Temple and Schur bounds for Ni₄ as a cubane

All 4 sites are Ni²⁺ (s = 1). H = Σ J Sᵢ·Sⱼ over 6 bonds (model values, cm⁻¹):
J = 14 on 3–4
J = 12 on 1–2, 1–3
J = 10 on 2–4
J = −8 on 2–3
J = −7 on 1–4
Bound E(S), the lowest energy of total spin S, and find the ground state's spin.

Bounds are rounded outwards (lower ones down, upper ones up), and the squared elements w and the terms of Schur's sum are rounded up. Errors and differences come from the printed numbers.

With S(…) summing spins, H is H₀ = −7 S₁·S₄ − 8 S₂·S₃ + 12 S(1,4)·S(2,3) plus V = −2 S₂·S₄ + 2 S₃·S₄. If S(1,4) and S(2,3) have spins a and b, H₀ has Kambe's levels ε = −9.5 a(a+1) − 10 b(b+1) + 6 S(S+1) + 30. Piece by piece,
  −2 S₂·S₄ ≥ −2×1×1 = −2
  2 S₃·S₄ ≥ −2×1×(1 + 1) = −4
So V ≥ −2 − 4 = −6.

By Weyl, a sector's nth level is at least its nth ε − 6; ρ is this bound for n = 2. Its first Kambe state has ⟨H⟩ = η ≥ E, where each bond of V adds J × projection factors × the dot product of the groups it joins. V's squared elements w to other states follow from 6j symbols, and only nonzero ones are listed. Temple gives E ≥ η − Σw/(ρ − η) if η < ρ. The Schur complement gives E ≥ L if L < ρ and Σ w/(ε − 6 − L) ≤ η − L.

S = 0, 3 multiplets: (a, b) = (2, 2) at ε = −87, (1, 1) at −9, (0, 0) at 30.
  η = −87 − 2×(1/2)×(1/2)×(−6) + 2×(1/2)×(1/2)×(−6) = −87, and ρ = −15.
  To (1, 1) at −9: w = (−2 − 2)²×5/12 < 6.667
  Temple: E ≥ −87 − 6.667/72 ≥ −87.0926.
  Schur: L = −87.0925 works, as 6.667/72.0925 ≤ 0.09248 ≤ 0.0925.

S = 1, 6 multiplets: (a, b) = (2, 2) at ε = −75, (1, 2) at −37, (2, 1) at −35, (1, 1) at 3, …
  η = −75 − 2×(1/2)×(1/2)×(−5) + 2×(1/2)×(1/2)×(−5) = −75, and ρ = −43.
  To (2, 1) at −35: w = (−2 − 2)²×3/16 = 3
  To (1, 1) at 3: w = (−2 − 2)²×5/16 = 5
  Temple: E ≥ −75 − 8/32 ≥ −75.2500.
  Schur: L = −75.1572 works, as 3/34.1572 + 5/72.1572 ≤ 0.08783 + 0.0693 = 0.15713 ≤ 0.1572.

Diagonalization certifies −87.085577 ≤ E(0) ≤ −87.085576. Errors from that upper end, relative to η − E ≈ −87 + 87.085576 = 0.085576, with Schur and Ritz keeping the lowest Kambe states exactly:
  Weyl: ≥ −93 (6911%)
  Temple: ≥ −87.0926 (8.2%)
  1 state: ≥ −87.0925 (8.1%), ≤ −87 (100%)
  2 states: ≥ −87.085587 (0.013%), ≤ −87.08537 (0.24%)

For other spins Weyl gives E(2) ≥ −57 from (2, 2), E(3) ≥ −21 from (2, 2), E(4) ≥ 27 from (2, 2). So S = 0 is lowest, by between −75.1572 + 87.085576 = 11.928376 and −75 + 87.085577 = 12.085577 cm⁻¹.